A ring of 17 squares around 1/2 of a flux quantum

A B C · ·
D E F G H
I J K ○ L
M N O P Q

A flux f = 1/2 threads the hole ○, and the lettered unit squares are field-free, with Neumann walls. Bound the lowest eigenvalue λ₁ of the continuum magnetic Laplacian.

Bounds, including those on the difference between two levels, are rounded outwards (lower ones down, upper ones up). Gaps and that difference come from the printed bounds.

For an upper bound, let ψ have constant modulus, and let its phase change only across the strips from the hole to the outside: G, L and P of length 1; IJK of length 3. They add like resistors, to Σ1/length = 10/3, so λ₁ ≤ π²/(17×10/3) ≤ 0.175.

From below, split ψ into its means on the squares and a remainder, which costs at least π². That gives 1/λ₁ ≤ 1/a + 1/π², where a is the lowest level of the squares' graph Laplacian, with the phase π on OP. Less 0.0447, that matrix has these Gaussian pivots:

square | neighbours | diagonal | pivot
A | B D | 1.9553 | 1.955
B | A C E | 2.9553 | 2.444
C | B F | 1.9553 | 1.546
D | A E I | 2.9553 | 2.309
E | B D F J | 3.9553 | 2.745
F | C E G K | 3.9553 | 2.648
G | F H | 1.9553 | 1.578
H | G L | 1.9553 | 1.321
I | D J M | 2.9553 | 2.358
J | E I K N | 3.9553 | 2.774
K | F J O | 2.9553 | 1.785
L | H Q | 1.9553 | 1.159
M | I N | 1.9553 | 1.355
N | J M O | 2.9553 | 1.217
O | K N P | 2.9553 | 0.568
P | O Q | 1.9553 | 0.195
Q | L P | 1.9553 | 0.017

All 17 are positive, so a > 0.0447 and λ₁ ≥ 0.0444. On Crouzeix–Raviart triangles of diameter h:

h | edges | Liu's bound | linear Ritz | gap/Ritz | time
1 | 113 | 0.0499 | 0.0636 | 22% | 10 ms
1/2 | 430 | 0.0531 | 0.0586 | 9.4% | 30 ms
1/4 | 1676 | 0.0546 | 0.0568 | 3.9% | 60 ms
1/8 | 6616 | 0.05521 | 0.05608 | 1.6% | 0.2 s

Given Liu's bound on a higher level, Lehmann–Goerisch with quartic elements encloses two.

f | graph bound | given | λ₁ | λ₂ | strips' bound
1/16 | 0.00124 | λ₃ ≥ 0.622 | 0.001587 to 0.001588 | 0.3194 to 0.3195 | 3π²/10880 ≤ 0.00273
1/8 | 0.00493 | λ₃ ≥ 0.631 | 0.006253 to 0.006254 | 0.3096 to 0.3097 | 3π²/2720 ≤ 0.0109
1/4 | 0.0184 | λ₃ ≥ 0.662 | 0.02330 to 0.02331 | 0.2773 to 0.2775 | 3π²/680 ≤ 0.0436
3/8 | 0.0355 | λ₃ ≥ 0.699 | 0.04463 to 0.04464 | 0.2426 to 0.2427 | 27π²/2720 ≤ 0.0980
7/16 | 0.0420 | λ₃ ≥ 0.714 | 0.05260 to 0.05261 | 0.2307 to 0.2309 | 147π²/10880 ≤ 0.134
1/2 | 0.0444 | λ₃ ≥ 0.72 | 0.05563 to 0.05564 | 0.2264 to 0.2265 | 3π²/170 ≤ 0.175

At f = 1/2 they avoid crossing by 0.170 to 0.171, and the lower quartic state has these probabilities, in percent and uncertified:

9.4 8.6 7.5   ·   ·
9.1 8.2 6.5 3.3 1.1
8.8 7.8 6.1   ○ 0.1
8.5 7.4 5.1 2.1 0.4